Choosing N-representability conditions beyond P, Q and G: 6 electrons in 6 orbitals of the molecule C₂H₈B₂ (SMILES CBBC) with its B2–B3 bond stretched to 1.90 Å

The molecule C₂H₈B₂ (SMILES CBBC, with its heavy atoms numbered from the left), with its B2–B3 bond stretched from 1.63 to 1.90 Å. Bond lengths in Å: C1–B2 1.58; C1–H7 1.09; B2–H8 1.18. We keep 6 electrons in 6 atom-centred combinations of RHF/cc-pVDZ orbitals, and freeze the other 24. They are 1 = sp(C1→H7), 2 = s(H7), 3 = sp(C1→B2), 4 = sp(B2→C1), 5 = sp(B2→H8), 6 = s(H8).

H = Σ h_pq E_pq + ½ Σ (pq|rs)(E_pq E_rs − δ_qr E_ps), where E_pq = a_p†a_q + b_p†b_q, and a and b annihilate up and down electrons. Our bounds are for this finite model, defined by these rounded integrals, with h_pq = h_qp, (pq|rs) = (qp|rs) = (rs|pq) and all others zero. Repulsion integrals under 4 were replaced by their mean field. All energies are in millihartree.
h11 = −2381, h22 = −1904, h33 = −2456, h44 = −2136, h55 = −2021, h66 = −1811, h12 = −399, h13 = −166, h14 = −55, h15 = −19, h16 = 8, h23 = −72, h24 = −41, h25 = 5, h26 = −14, h34 = −430, h35 = −1, h36 = −39, h45 = −150, h46 = −48, h56 = −387
(11|11) = 778, (11|22) = 489, (11|33) = 639, (11|44) = 361, (11|55) = 278, (11|66) = 217, (22|22) = 795, (22|33) = 372, (22|44) = 257, (22|55) = 221, (22|66) = 192, (33|33) = 796, (33|44) = 464, (33|55) = 337, (33|66) = 244, (44|44) = 642, (44|55) = 523, (44|66) = 343, (55|55) = 647, (55|66) = 466, (66|66) = 823
(12|12) = 16, (13|13) = 64, (14|14) = 7, (23|23) = 6, (34|34) = 15, (35|35) = 5, (45|45) = 54, (46|46) = 8, (56|56) = 13
(11|13) = 32, (11|14) = 21, (11|15) = −9, (11|16) = 5, (11|23) = 12, (11|24) = −4, (11|34) = −12, (11|35) = −23, (11|45) = 21, (11|46) = 9, (11|56) = −7, (22|12) = 26, (22|13) = 27, (22|14) = 17, (22|15) = −4, (22|23) = −12, (22|25) = −5, (22|35) = −9, (22|45) = 19, (22|46) = 5, (33|12) = −25, (33|13) = 24, (33|14) = 7, (33|16) = 4, (33|23) = 23, (33|24) = −6, (33|34) = 10, (33|35) = −29, (33|45) = 20, (33|46) = 14, (33|56) = −11, (44|12) = −5, (44|13) = 16, (44|14) = −14, (44|23) = 12, (44|24) = −10, (44|34) = 30, (44|45) = 19, (44|46) = 19, (44|56) = −18, (55|13) = 15, (55|14) = −10, (55|15) = −5, (55|23) = 8, (55|24) = −7, (55|35) = 17, (55|45) = 21, (55|56) = 7, (66|13) = 12, (66|14) = −4, (66|15) = −4, (66|23) = 4, (66|35) = 12, (66|45) = 22, (66|46) = −30, (66|56) = 13
(12|13) = 8, (13|23) = −6, (13|34) = 5, (13|45) = 8, (34|45) = 4, (45|46) = −6, (45|56) = 5

How cheaply can we bound the energy E of the lowest singlet to within 0.2? The variational 2-RDM (two-electron reduced density matrix) lower bound, or bootstrap, is a semidefinite program. Its unknowns are the one- and two-body moments (expectation values), and it minimizes ⟨H⟩ under conditions that the true state meets. The moments that it finds, the minimizer, need not be those of any state. They can be taken real, and averaged over spin rotations. We start with the sum rules ⟨N⟩ = 6, ⟨E_pq N⟩ = 6⟨E_pq⟩ and ⟨S²⟩ = 0, and with ⟨O†O⟩ ≥ 0 for every O that removes two electrons (the P condition), adds two (Q) or moves one (G). At each step we try further conditions, going on to larger ones, up to a limit, if none gains much. We shortlist them by their results, and from that list keep the cheapest that meets the target, or else the cheapest that gains at least half as much as the best.

For orbital 1, say, α1 = a1†a1, β1 = b1†b1, α1′ = 1 − α1, and S1 is its spin. A configuration lists the number of electrons in each orbital. The upper bound comes from a trial state, here the lowest singlet eigenvector, at −9474.754. Its main configurations, with their weights rounded down, are 111111 18.8%, 112011 10.0%, 201111 8.4%, 111102 7.1%, 111120 6.4%, 021111 5.0%. Numbers are computed in floating point unless they are called proved. Proved bounds are rounded outwards. Unproved energies and gains can be off by 1 in their last digit, as we round them so that they add up. Working uses the printed numbers, an expectation value given without working uses the unrounded moments, and a 0 may be a small number rounded.

Step 1. P, Q and G give −9476.671, which leaves a gap of 1.917. We show a few of the moments, rounded, in units of 10⁻⁵. We mostly pick ones that differ a lot from the trial state's, or that a test below depends on.
moment | meaning | trial state | minimizer
S1·S6 | spin correlation of sp(C1→H7) and s(H8) | 27 | −270
S2·S4 | spin correlation of s(H7) and sp(B2→C1) | 850 | 1116
S2·S5 | spin correlation of s(H7) and sp(B2→H8) | 30 | −267
S3·S4 | spin correlation of sp(C1→B2) and sp(B2→C1) | −41815 | −42151
S4·S5 | spin correlation of sp(B2→C1) and sp(B2→H8) | 650 | 1141
E31² | a pair from sp(C1→H7) to sp(C1→B2) | −692 | −980
E54² | a pair from sp(B2→C1) to sp(B2→H8) | −526 | −1142
Against the trial state, the minimizer changes the terms of H that move no electrons by −3.09. Among the others, it saves most on moving a pair from sp(B2→C1) to sp(B2→H8) (−0.33), then a pair from sp(C1→H7) to sp(C1→B2) (−0.18), then two electrons from sp(C1→H7) and sp(B2→C1) to sp(C1→B2) and sp(B2→H8) (−0.11).

Erdahl's T1 condition is ⟨O†O + OO†⟩ ≥ 0 for any sum O of products of three annihilators. The three-body terms cancel. T2 is like T1, but for products of a creator followed by two annihilators. The negative eigenvalues of the whole T1 matrix, over spin orbitals, add up to −4259 in those units, with most weight on products of the orbitals 123 (6%), 356 (6%), 456 (6%) and 134 (6%). Those of T2 add up to −20739, led by 2†12 (3%), 1†12 (2%), 3†56 (2%) and 5†34 (2%).

To find the numbered tests, we scan thousands of simple inequalities at the minimizer, and pick a few that it breaks, favouring short ones with a large estimated gain.

(1) This tests the amplitude for moving an electron from sp(C1→H7) to sp(B2→C1) with the T1 operators u = a1a2b3, v = b2a3a4 and w = a2a3b4, writing (u,v) for ⟨u†v + vu†⟩.
(u,u) = ⟨α1α2β3 + α1′α2′β3′⟩ = ⟨1 − α1 − α2 − β3 + α1α2 + α1β3 + α2β3⟩ = 50
(v,v) = ⟨β2α3α4 + β2′α3′α4′⟩ = ⟨1 − β2 − α3 − α4 + β2α3 + β2α4 + α3α4⟩ = 34
(w,w) = ⟨α2α3β4 + α2′α3′β4′⟩ = ⟨1 − α2 − α3 − β4 + α2α3 + α2β4 + α3β4⟩ = 27361
(u,v) = 0
(u,w) = ⟨−a3†b4†b3a1⟩ = 987
(v,w) = ⟨−a2†b4†b2a4⟩ = 744
For O = 16u + 16v − w, (O,O) = 256(50) + 256(34) + 27361 + 512(0) − 32(987) − 32(744) = −6527, which is impossible. The trial state gives 13848.

Braces limit O to some orbitals. Three sets in braces give the orbitals for each of O's three factors. Doublet or quartet limits O to that spin.
A condition's cost is its number of Lagrange multipliers: one for an equation or inequality, and r(r + 1)/2 for each spin block with r rows, which makes 2034 for P, Q and G. Its least eigenvalue is that of its matrix at the current minimizer, in the moments' units, with a row for each distinct product of operators. Its gain is the rise in the bound when we add it and solve again.
To search for good orbitals for a type of condition, we estimate the gains of many choices, solve with up to three of the most promising, and list the best. Other candidates may just take the orbitals of a numbered test. In all we solve with 13 conditions, and list 6.
condition | cost | least eigenvalue | gain
(1) with any coefficients | 6 | −12 | 0.021
T1 on {2}{3}{1,4} | 13 | −24 | 0.026
T1 on {2,3,4} | 37 | −21 | 0.034
quartet T2 on {1,2,3} | 45 | −25 | 0.053
doublet T1 on {1,3}{1,2,4}{2,3,4} | 171 | −77 | 0.479
T1 on {1,3}{1,2,4}{2,3,4} | 181 | −77 | 0.479
We keep doublet T1 on {1,3}{1,2,4}{2,3,4}, and the gap falls to 1.438.

Step 2. The unit is now 10⁻⁴.
moment | meaning | trial state | minimizer
S1·S4 | spin correlation of sp(C1→H7) and sp(B2→C1) | −92 | −115
S1·S6 | spin correlation of sp(C1→H7) and s(H8) | 3 | −40
S2·S5 | spin correlation of s(H7) and sp(B2→H8) | 3 | −39
E54² | a pair from sp(B2→C1) to sp(B2→H8) | −53 | −120
E14E61 | electrons from sp(B2→C1) to sp(C1→H7) and from sp(C1→H7) to s(H8) | −1 | 46

The negative eigenvalues of T1 add up to −349, led by 356 (7%), 345 (7%), 124 (6%) and 456 (6%). Those of T2 add up to −1744, led by 4†56 (3%), 5†56 (3%), 3†56 (3%) and 6†56 (3%).

(2) This tests the amplitude for moving two electrons from sp(C1→H7) and sp(B2→C1) to sp(C1→B2) and sp(B2→H8) with the T1 operators u = a1a2a4, v = a1a2a6 and w = a2a3a5.
(u,u) = ⟨α1α2α4 + α1′α2′α4′⟩ = ⟨1 − α1 − α2 − α4 + α1α2 + α1α4 + α2α4⟩ = 4
(v,v) = ⟨α1α2α6 + α1′α2′α6′⟩ = ⟨1 − α1 − α2 − α6 + α1α2 + α1α6 + α2α6⟩ = 6
(w,w) = ⟨α2α3α5 + α2′α3′α5′⟩ = ⟨1 − α2 − α3 − α5 + α2α3 + α2α5 + α3α5⟩ = 2486
(u,v) = ⟨−a6†a4 + a6†a4α1 + a6†a4α2⟩ = 0
(u,w) = ⟨−a3†a5†a4a1⟩ = 104
(v,w) = ⟨−a1†a6†a5a3⟩ = 92
For O = 14u + 10v − w, (O,O) = 196(4) + 100(6) + 2486 + 280(0) − 28(104) − 20(92) = −882, which is impossible. The trial state gives 669. Mixing in 882/1551 ≈ 57% of the trial state would repair it, so alone it can close at most that much of the gap.

We solve with 13 conditions, and list 6.
condition | cost | least eigenvalue | gain
(2) alone | 1 | – | 0.019
T1 on {4,5,6} | 37 | −1.7 | 0.012
quartet T2 on {4,5,6} | 45 | −1.7 | 0.030
doublet T1 on {6}{3,5}{1,4,6} | 55 | −6.0 | 0.205
T1 on {4,5}{3,4,6}{3,5,6} | 181 | −8.7 | 0.300
T1 on {1,3}{1,2,4}{2,3,4} | 181 | −0.03 | 0.000
The last addition has cut the gain of T1 on {1,3}{1,2,4}{2,3,4} from 0.479 to 0.000. We keep doublet T1 on {6}{3,5}{1,4,6}, and the gap falls to 1.233.

Step 3.
moment | meaning | trial state | minimizer
S3·S6 | spin correlation of sp(C1→B2) and s(H8) | 67 | 111
S4·S5 | spin correlation of sp(B2→C1) and sp(B2→H8) | 65 | 108
S4·S6 | spin correlation of sp(B2→C1) and s(H8) | −70 | −115
E51 | an electron from sp(C1→H7) to sp(B2→H8) | 268 | 300
E54² | a pair from sp(B2→C1) to sp(B2→H8) | −53 | −108

The negative eigenvalues of T1 add up to −326, led by 345 (7%), 356 (6%), 456 (6%) and 124 (5%). Those of T2 add up to −1675, led by 2†12 (3%), 5†56 (3%), 6†56 (2%) and 1†12 (2%).

T2′ extends T2 by letting each of its two squares add its own single annihilators, on any of the same orbitals, to O. We can ask that a few orbitals have a positive reduced density matrix, with only the electron numbers and spins that the other orbitals can complete. Its higher moments are new unknowns, shared with any other condition on those orbitals. A density matrix has a row for each allowed state. Higher moments are chosen to make the least eigenvalue as large as possible, even where kept conditions share them.
We solve with 29 conditions, and list 12.
condition | cost | least eigenvalue | gain
T1 on {2,5,6} | 37 | −0.16 | 0.000
quartet T2 on {4,5,6} | 45 | −1.6 | 0.015
doublet T1 on {3}{5,6}{2,3,4} | 55 | −5.1 | 0.023
density matrix of {3,5,6} | 105 | −0.48 | 0.191
quartet T2 on {4,5,6}†{3,5,6}{4,5,6} | 171 | −5.1 | 0.121
T1 on {4,5}{3,4,6}{3,5,6} | 181 | −7.4 | 0.153
T1 on {6}{1,3,5,6}{1,4,5,6} | 192 | −4.6 | 0.204
T1 on {3,4,5,6} | 220 | −7.5 | 0.163
T2′ on {3,4,5}†{4,5}{5,6} | 480 | −4.4 | 0.081
T2′ on {3,5,6} | 606 | −4.9 | 0.061
T1 on {1,3,4,5,6} | 875 | −10 | 0.569
T2 on {3,4,5,6}†{4,6}{1,5,6} | 1200 | −5.9 | 0.289
We keep T1 on {1,3,4,5,6}, and the gap falls to 0.664.

Step 4. The unit is now 10⁻⁵.
moment | meaning | trial state | minimizer
S1·S6 | spin correlation of sp(C1→H7) and s(H8) | 27 | −272
S2·S3 | spin correlation of s(H7) and sp(C1→B2) | −914 | −1098
S2·S5 | spin correlation of s(H7) and sp(B2→H8) | 30 | −261
E51 | an electron from sp(C1→H7) to sp(B2→H8) | 2677 | 3058
E51E62 | electrons from sp(C1→H7) to sp(B2→H8) and from s(H7) to s(H8) | −47 | −240
Against the trial state, the minimizer changes the terms of H that move no electrons by −0.75. Among the others, it saves most on moving an electron from sp(C1→H7) to sp(B2→H8) (−0.27), then a pair from sp(C1→H7) to sp(C1→B2) (−0.12), then an electron from sp(C1→B2) to s(H8) (−0.11).

The negative eigenvalues of T1 add up to −3357, led by 125 (10%), 126 (9%), 345 (5%) and 346 (5%). Those of T2 add up to −18812, led by 2†12 (4%), 1†12 (4%), 2†16 (3%) and 1†25 (3%).

(3) This tests the amplitude for moving two electrons from sp(C1→H7) and s(H7) to sp(B2→H8) and s(H8) with the T1 operators u = a1a2a3, v = a1a2a4 and w = a3a5a6.
(u,u) = ⟨α1α2α3 + α1′α2′α3′⟩ = ⟨1 − α1 − α2 − α3 + α1α2 + α1α3 + α2α3⟩ = 12
(v,v) = ⟨α1α2α4 + α1′α2′α4′⟩ = ⟨1 − α1 − α2 − α4 + α1α2 + α1α4 + α2α4⟩ = 43
(w,w) = ⟨α3α5α6 + α3′α5′α6′⟩ = ⟨1 − α3 − α5 − α6 + α3α5 + α3α6 + α5α6⟩ = 43
(u,v) = ⟨−a4†a3 + a4†a3α1 + a4†a3α2⟩ = −15
(u,w) = ⟨a5†a6†a2a1⟩ = −27
(v,w) = 0
For O = 2u + v + w, (O,O) = 4(12) + 43 + 43 + 4(−15) + 4(−27) + 2(0) = −34, which is impossible. The trial state gives 7.4. So alone it can close at most 34/41.4 ≈ 82% of the gap.

We solve with 17 conditions, and list 7.
condition | cost | least eigenvalue | gain
(3) alone | 1 | – | 0.029
(3) with any coefficients | 6 | −7.6 | 0.035
quartet T2 on {1,2,3,5} | 300 | −30 | 0.038
T1 on {2,4}{1,2,4}{1,2,3,5} | 328 | −52 | 0.119
quartet T2 on {1,3,4}†{1,3,4,5}{2,3,4,5} | 465 | −25 | 0.133
T1 on {1,2,3,4,5} | 875 | −82 | 0.216
doublet T1 on {1,2,3}{1,2,4}{1,2,3,5,6} | 1035 | −217 | 0.199
We keep T1 on {2,4}{1,2,4}{1,2,3,5}, and the gap falls to 0.545.

Step 5. The unit is now 10⁻⁴.
moment | meaning | trial state | minimizer
S1·S6 | spin correlation of sp(C1→H7) and s(H8) | 3 | −18
S2·S5 | spin correlation of s(H7) and sp(B2→H8) | 3 | −18
S4·S6 | spin correlation of sp(B2→C1) and s(H8) | −70 | −87
E51 | an electron from sp(C1→H7) to sp(B2→H8) | 268 | 285
E51E62 | electrons from sp(C1→H7) to sp(B2→H8) and from s(H7) to s(H8) | −5 | −29

The negative eigenvalues of T1 add up to −226, led by 126 (10%), 125 (10%), 225 (5%) and 345 (5%). Those of T2 add up to −1359, led by 2†12 (5%), 1†12 (4%), 5†56 (4%) and 6†56 (4%).

(4) This tests the amplitude for moving two electrons from sp(C1→H7) and s(H7) to sp(B2→H8) and s(H8) with the T1 operators u = a4a5a6, v = a1a2a4 and w = a3a5a6.
(u,u) = ⟨α4α5α6 + α4′α5′α6′⟩ = ⟨1 − α4 − α5 − α6 + α4α5 + α4α6 + α5α6⟩ = 1
(v,v) = ⟨α1α2α4 + α1′α2′α4′⟩ = ⟨1 − α1 − α2 − α4 + α1α2 + α1α4 + α2α4⟩ = 4
(w,w) = ⟨α3α5α6 + α3′α5′α6′⟩ = ⟨1 − α3 − α5 − α6 + α3α5 + α3α6 + α5α6⟩ = 4
(u,v) = ⟨a5†a6†a2a1⟩ = −2
(u,w) = ⟨−a4†a3 + a4†a3α5 + a4†a3α6⟩ = 2
(v,w) = 0
For O = 3u + v − w, (O,O) = 9(1) + 4 + 4 + 6(−2) − 6(2) − 2(0) = −7, which is impossible. The trial state gives 2.4. So alone it can close at most 7/9.4 ≈ 74% of the gap.

We solve with 17 conditions, and list 7.
condition | cost | least eigenvalue | gain
(4) alone | 1 | – | 0.025
(4) with any coefficients | 6 | −0.67 | 0.027
quartet T2 on {1,2,4,5} | 300 | −1.1 | 0.020
T1 on {1,5}{2,6}{2,3,4} | 308 | −2.3 | 0.059
quartet T2 on {1,2,3,4}†{1,3,4,6}{2,3,4,6} | 820 | −1.9 | 0.092
T1 on {1,2,3,4,5} | 875 | −2.8 | 0.097
doublet T1 on {3,4}{1,2,3,4,6}{1,2,4,5,6} | 1176 | −4.5 | 0.211
We keep doublet T1 on {3,4}{1,2,3,4,6}{1,2,4,5,6}, and the gap falls to 0.334.

Step 6.
moment | meaning | trial state | minimizer
S1·S5 | spin correlation of sp(C1→H7) and sp(B2→H8) | −6 | 25
S1·S6 | spin correlation of sp(C1→H7) and s(H8) | 3 | −29
S2·S5 | spin correlation of s(H7) and sp(B2→H8) | 3 | −28
E51 | an electron from sp(C1→H7) to sp(B2→H8) | 268 | 275
E31E54 | electrons from sp(C1→H7) to sp(C1→B2) and from sp(B2→C1) to sp(B2→H8) | −158 | −190

The negative eigenvalues of T1 add up to −146, led by 126 (13%), 125 (13%), 225 (9%) and 116 (9%). Those of T2 add up to −1252, led by 2†12 (5%), 1†12 (5%), 2†16 (5%) and 1†25 (4%).

Three-positivity is ⟨O†O⟩ ≥ 0 for every O with terms of degree one and three, with the three-body moments as new unknowns.
We solve with 27 conditions, and list 12. From a long list like this one we also drop some at random, but never the best of all.
condition | cost | least eigenvalue | gain
T1 on {1,2,5,6} | 220 | −17 | 0.008
T1 on {1,5}{2,6}{2,3,5} | 246 | −10 | 0.011
doublet T1 on {1,2,3,5,6} | 820 | −19 | 0.016
T1 on {1,2,3,4,5} | 875 | −1.3 | 0.019
three-positivity on {1,2,3} | 1094 | −0.56 | 0.005
quartet T2 on {1,2,4,5}†{1,3,4,5,6}{2,3,4,5,6} | 1830 | −19 | 0.059
all of T1 | 2695 | −20 | 0.110
T2′ on {1,4,5,6} | 2928 | −1.3 | 0.040
T2 on {1,2,3,5,6}†{1,2,5,6}{1,2,5,6} | 3705 | −56 | 0.027
quartet T2 | 4095 | −20 | 0.126
T2′ on {1,3,4,5,6} | 10455 | −5.8 | 0.148
T2 on {1,2,3,5,6}†{1,2,5,6}{2,3,4,5,6} | 14575 | −58 | 0.136
We keep T2′ on {1,3,4,5,6}, and the gap falls to 0.186.

These six additions cost 13060, and meet the target. Leaving out each addition in turn would lose 0.000, 0.000, 0.001, 0.025, 0.065 and 0.148. So T1 on {1,3,4,5,6}, the costliest that the target can spare, could now be dropped, which would save 875 and leave a gap of 0.187. For comparison, P, Q and G would leave 0.224 with all of T1 at a cost of 2695, or 0.014 with all of T2′ at a cost of 30201.

For the conditions that we kept, the Lagrange multipliers write H as a constant plus terms with nonnegative expectation values (a sum-of-squares certificate, too long to print). Rounding them and the trial state, checking in exact arithmetic and rounding the result outwards proves −9474.941 ≤ E ≤ −9474.754.
Evaluating the certificate in the trial state shows where the remaining gap is, rounded so as to add up: 0.005 in P, 0.006 in Q, 0.079 in G, 0.002 in doublet T1 on {1,3}{1,2,4}{2,3,4}, 0.002 in T1 on {1,3,4,5,6}, 0.013 in T1 on {2,4}{1,2,4}{1,2,3,5}, 0.044 in doublet T1 on {3,4}{1,2,3,4,6}{1,2,4,5,6} and 0.035 in T2′ on {1,3,4,5,6}. The other condition has under 0.001.